One proton and four neutrons in the 0d5/2 shell with pairing and a quadrupole force: bounds on the lowest T = 3/2 level

One proton and four neutrons occupy one j = 5/2 orbit, a finite basis of 12 states, as in the simplest model of ²¹F on a ¹⁶O core. In MeV,
H = −5 n₀ − 0.66 n₁ − 0.1 n₂ + 0.41 n₃ + 0.5 n₄ − 0.36 n₅,
where n_J counts the pairs of angular momentum J = 0, …, 5 (isospin 1 for even J, 0 for odd). The pair energies are those of a quadrupole–quadrupole attraction, rounded, with a further 4 MeV of attraction for J = 0. Bound E, the lowest of the eleven levels with isospin T = 3/2 and any total spin I.

Bounds are rounded outwards (lower ones down, upper ones up). Gaps and percentages come from the printed numbers.

⟨H⟩ depends only on the mean n_J ≥ 0, so minimizing it under any conditions that every state obeys bounds E from below. There are 5·4/2 = 10 pairs, so E ≥ 10·(−5) = −50. Written as a sum over pairs, T² fixes Y = n₀ + n₂ + n₄ at T(T + 1)/2 + 3·5·3/8 = 15/2. These sum rules give −39.15, at n₀ = 15/2 and n₁ = 5/2.

The square of the rank-k multipole operator (k = 1, …, 5) can't be negative. Recoupled into pairs, it is G_k = 5 + 2 Σ R_k(J) n_J ≥ 0, with R_k(J) = −6(−1)^J{5/2 5/2 J; 5/2 5/2 k} (a 6j symbol). The isovector one (k ≥ 1) is G′_k = 15 + 2 (Σ_(J even) − 3 Σ_(J odd)) R_k(J) n_J ≥ 0. The SO(5) quasi-spin Casimir gives n₀ = [(5 − v)(13 − v)/4 + t(t + 1) − 15/4]/6 at seniority v and reduced isospin t. State counting allows (v, t) = (1, 1/2), (3, 3/2) and (3, 1/2), with n₀ = 3/2, 5/6 and 1/3, so 1/3 ≤ n₀ ≤ 3/2.

Of these 12 inequalities the minimum violates five. Each step imposes the violated one that raises the bound most. Only the closest runners-up are named, and bounds come from the unrounded minima.
1. Imposing n₀ ≤ 3/2 gives E ≥ −9.75, at n₀ = 3/2, n₁ = 5/2 and n₂ = 6. In its place, G₅ (which was −6.4) would give −21.05, G₃ (which was −12) would give −22.42 and G₁ (which was −14) would give −22.94.
2. G₁ = 5 − (70 n₀ + 62 n₁ + 46 n₂ + 22 n₃ − 10 n₄ − 50 n₅)/35 is −10.3 there. Imposing G₁ ≥ 0 gives E ≥ −8.14, at n₀ = 3/2, n₂ = 255/56, n₄ = 81/56 and n₅ = 5/2. In its place, G′₅ (which was −3.0) would give −9.54.
3. G₅ = 5 − (462 n₀ − 330 n₁ + 165 n₂ − 55 n₃ + 11 n₄ − n₅)/231 is −1.31 there. Imposing G₅ ≥ 0 gives E ≥ −7.71, at n₀ = 3/2, n₁ ≈ 0.475, n₂ ≈ 3.60, n₄ ≈ 2.40 and n₅ ≈ 2.02. In its place, G′₁ (which was −4.3) would give −7.84.
Now all 12 hold. The linear program's multipliers give a certificate, in which no term after the first is negative in this sector. Using Σ n_J = 10,
H = −7011/910 + (1541/1300) n₃ + (1964/455) (3/2 − n₀) + (87/364) G₁ + (297/910) G₅ + (5233/4550) (Y − 15/2) ≥ −7011/910.
Leaving out one group at a time, the linear program falls to −10.23 without seniority and to −9.54 without the odd-rank G_k, and can spare the G′_k or the even-rank G_k.

Trial states in this sector bound E from above. The one of seniority 1, with n_J ≈ 1.50, 0.36, 2.14, 0.83, 3.86, 1.31, gives E ≤ −6.15. The best T = 3/2 vector in 12 determinants (9 ms), with n_J ≈ 1.48, 0.42, 2.24, 0.68, 3.78, 1.40, gives E ≤ −6.24. The best vector's excess of 1.47 MeV over −7.71 comes from the certificate's terms (multiplier times value in the unrounded state), led by (1541/1300)·0.679 for n₃ (55%), (297/910)·1.03 for G₅ (23%), (87/364)·1.00 for G₁ (16%) and (1964/455)·0.0183 for (3/2 − n₀) (5%). The other 1% is rounding.

For O of the form a†a†a† (T1) or a†a†a (T2), the three-body terms of O†O + OO† ≥ 0 cancel, which leaves 25 matrix conditions on the n_J, of size ≤ 6. Step 3 violates four, above all T2 at rank 7/2 and isospin 1/2. That one implies −74 n₀ + 233 n₁ − 25 n₂ + 186 n₃ + 37 n₄ − 56 n₅ ≥ 0, where step 3 has −115, and this cut alone gives −7.46. With all 25, a minimum (uncertified) has n_J ≈ 1.50, 0.78, 3.00, 0.00, 3.00, 1.72.
conditions | E ≥ | gap | time
sum rules | −39.15 | 613% | <1 ms
linear program | −7.71 | 27% | 1 ms
+ T1 | −7.60 | 25% | 20 ms
+ T2 | −7.44 | 22% | 40 ms
Gaps to the upper bound are shares of the 5.37 MeV of binding below −0.87, the mean energy of all T = 3/2 states. So −7.44 ≤ E ≤ −6.24 MeV, with the lower bound from the T2 row, whose own certificate isn't printed.

With one proton, other numbers of neutrons and the least isospin that each allows, the two lower bounds and the upper one are:
neutrons | levels | linear program | + T1, T2 | E ≤
2 | 9 | −6.63 | −6.63 | −6.06
3 | 13 | −6.11 | −5.83 | −4.57
4 | 11 | −7.71 | −7.44 | −6.24
5 | 5 | −4.46 | −3.56 | −2.50
6 | 1 | −2.06 | −2.06 | −1.67
The second difference E(3) + E(5) − 2E(4) is therefore between 3.09 and 7.81 MeV. So E(4) lies below the mean of its neighbours.